Bounds on the spread of a π₁ hole in [4]radialene

[4]Radialene, C₈H₈, is the planar ring C(CH₂)–C(CH₂)–C(CH₂)–C(CH₂), numbered 1 to 4 in that order, with C5 on C1, C6 on C2, C7 on C3 and C8 on C4. The ring atoms lie on a circle in the yz plane, with z pointing from its centre to C1 and numbers increasing from +z towards +y, and outside bonds are radial (120° angles within substituents). Its bonds, and their symmetric copies, are C1–C2 = 1.50, C1–C5 = 1.34 and C–H = 1.09 Å. Ĥ is the Coulomb Hamiltonian of 8 π electrons (48 more are frozen) in 8 orbitals: π₁² π₂² π₃² π₄² of Hartree–Fock (RHF) in cc-pVDZ, and the 4 virtual π combinations closest to the STO-3G space. Its rounded integrals define a finite-basis problem, not the continuum one. Energies are in eV, with totals counted from E(RHF) = −307.511 Eh. The Fock levels are π₁ −13.98, π₂ −10.10, π₃ −10.10, π₄ −8.09, π₅ 4.21, π₆ 7.98, π₇ 7.98 and π₈ 13.15. Percentages are uncertified weights of vectors in excitations i → a of the RHF determinant (only the largest are listed).

ψ is the lowest of 492 ¹Ag states (in D₂h). An electron is suddenly removed from π₁. Bound the probability F(t) that the ion is left less than t above ψ, from k Lanczos steps on the normalized hole state. Their diagonal and off-diagonal elements a_k and b_k are fixed by its first 2k energy moments (ψ comes from an untimed, verified diagonalization). Bounds are rounded outwards. Widths are taken from the printed bounds; other table entries, intermediate steps and diagnostics use unrounded values.

The π₁ spin orbital has occupation 0.9773, and its hole spreads over 616 ²B₃u states with mean a₁ = 14.432, against Koopmans' 13.98. The variance, b₁² = 2.869², is 22% π₁ π₂ → π₆, 22% π₁ π₃ → π₇ and 16% π₁ π₄ → π₈. By Cantelli, F(10) ≤ 2.869²/(2.869² + 4.432²) ≈ 0.296 and F(22) ≥ 7.568²/(2.869² + 7.568²) ≈ 0.874.

With a₂ = 26.752 and b₂ = 6.617, the orthonormal polynomials at t = 16 are p₁ = 1.568/2.869 = 0.5465 and p₂ = (−10.752×0.5465 − 2.869)/6.617 = −1.3216. So a line at 16 can hold at most 1/(1 + 0.5465² + 1.3216²) ≈ 0.329. It does so when the Lanczos matrix is extended to 3×3 with the diagonal element 16 − 6.617×0.5465/(−1.3216) ≈ 18.7, which gives the rounded weights 0.6487 at 13.1, 0.3283 at 16 and 0.0230 at 30.9. By the Chebyshev–Markov–Stieltjes inequalities, its weight below t, without and with that line, encloses the true one: F(16) is in [0.648, 0.978]. No gap is needed.

The chain goes on with (a, b) = (29.3, 11.6), (33.9, 13.0), …, and 32 steps take 8 ms. The table bounds F(t), and its last row the most that any cell of a fine partition of the energy axis can hold:
t | k = 1 | k = 2 | k = 4 | k = 8 | k = 16 | k = 32
10 | [0, 0.296] | [0, 0.065] | [0, 0.014] | [0, 0.002] | [0, 0.001] | [0, 0.001]
12 | [0, 0.583] | [0, 0.261] | [0, 0.112] | [0, 0.056] | [0, 0.001] | [0, 0.001]
13 | [0, 0.801] | [0, 0.621] | [0, 0.487] | [0.001, 0.449] | [0.202, 0.207] | [0.204, 0.205]
14 | [0, 0.978] | [0.008, 0.967] | [0.108, 0.941] | [0.189, 0.908] | [0.204, 0.729] | [0.204, 0.205]
15 | [0.037, 1] | [0.370, 0.975] | [0.579, 0.956] | [0.677, 0.946] | [0.906, 0.912] | [0.909, 0.910]
16 | [0.229, 1] | [0.648, 0.978] | [0.750, 0.964] | [0.857, 0.949] | [0.908, 0.917] | [0.909, 0.910]
18 | [0.607, 1] | [0.835, 0.982] | [0.858, 0.975] | [0.918, 0.957] | [0.939, 0.950] | [0.945, 0.946]
22 | [0.874, 1] | [0.917, 0.993] | [0.930, 0.987] | [0.942, 0.979] | [0.949, 0.972] | [0.951, 0.963]
any one line | ≤ 1 | ≤ 0.97 | ≤ 0.92 | ≤ 0.73 | ≤ 0.71 | ≤ 0.71

Diagonalization (uncertified) finds the main lines 0.20 at 12.54 (49% π₄² → π₅), 0.70 at 14.03 (62% π₁ hole), 0.036 at 16.88 (18% π₃ π₄ → π₇) and 0.0098 at 21.95 (20% π₁ π₃ → π₇). By k = 32, at least 29% of the π₁ hole is provably outside its strongest line.

For each hole, the same bounds on F at a window's two ends bound the weight in it:
hole | occupation | a₁ | b₁ | k | heaviest Ritz line | window | weight in it
π₁ | 0.977 | 14.43 | 2.87 | 32 | 0.705 at 14.03 | 12 to 16 | [0.909, 0.910]
π₃ | 0.964 | 10.80 | 2.47 | 32 | 0.910 at 10.14 | 8 to 12 | [0.909, 0.910]
π₄ | 0.950 | 8.97 | 2.44 | 32 | 0.950 at 8.44 | 6 to 10 | [0.949, 0.950]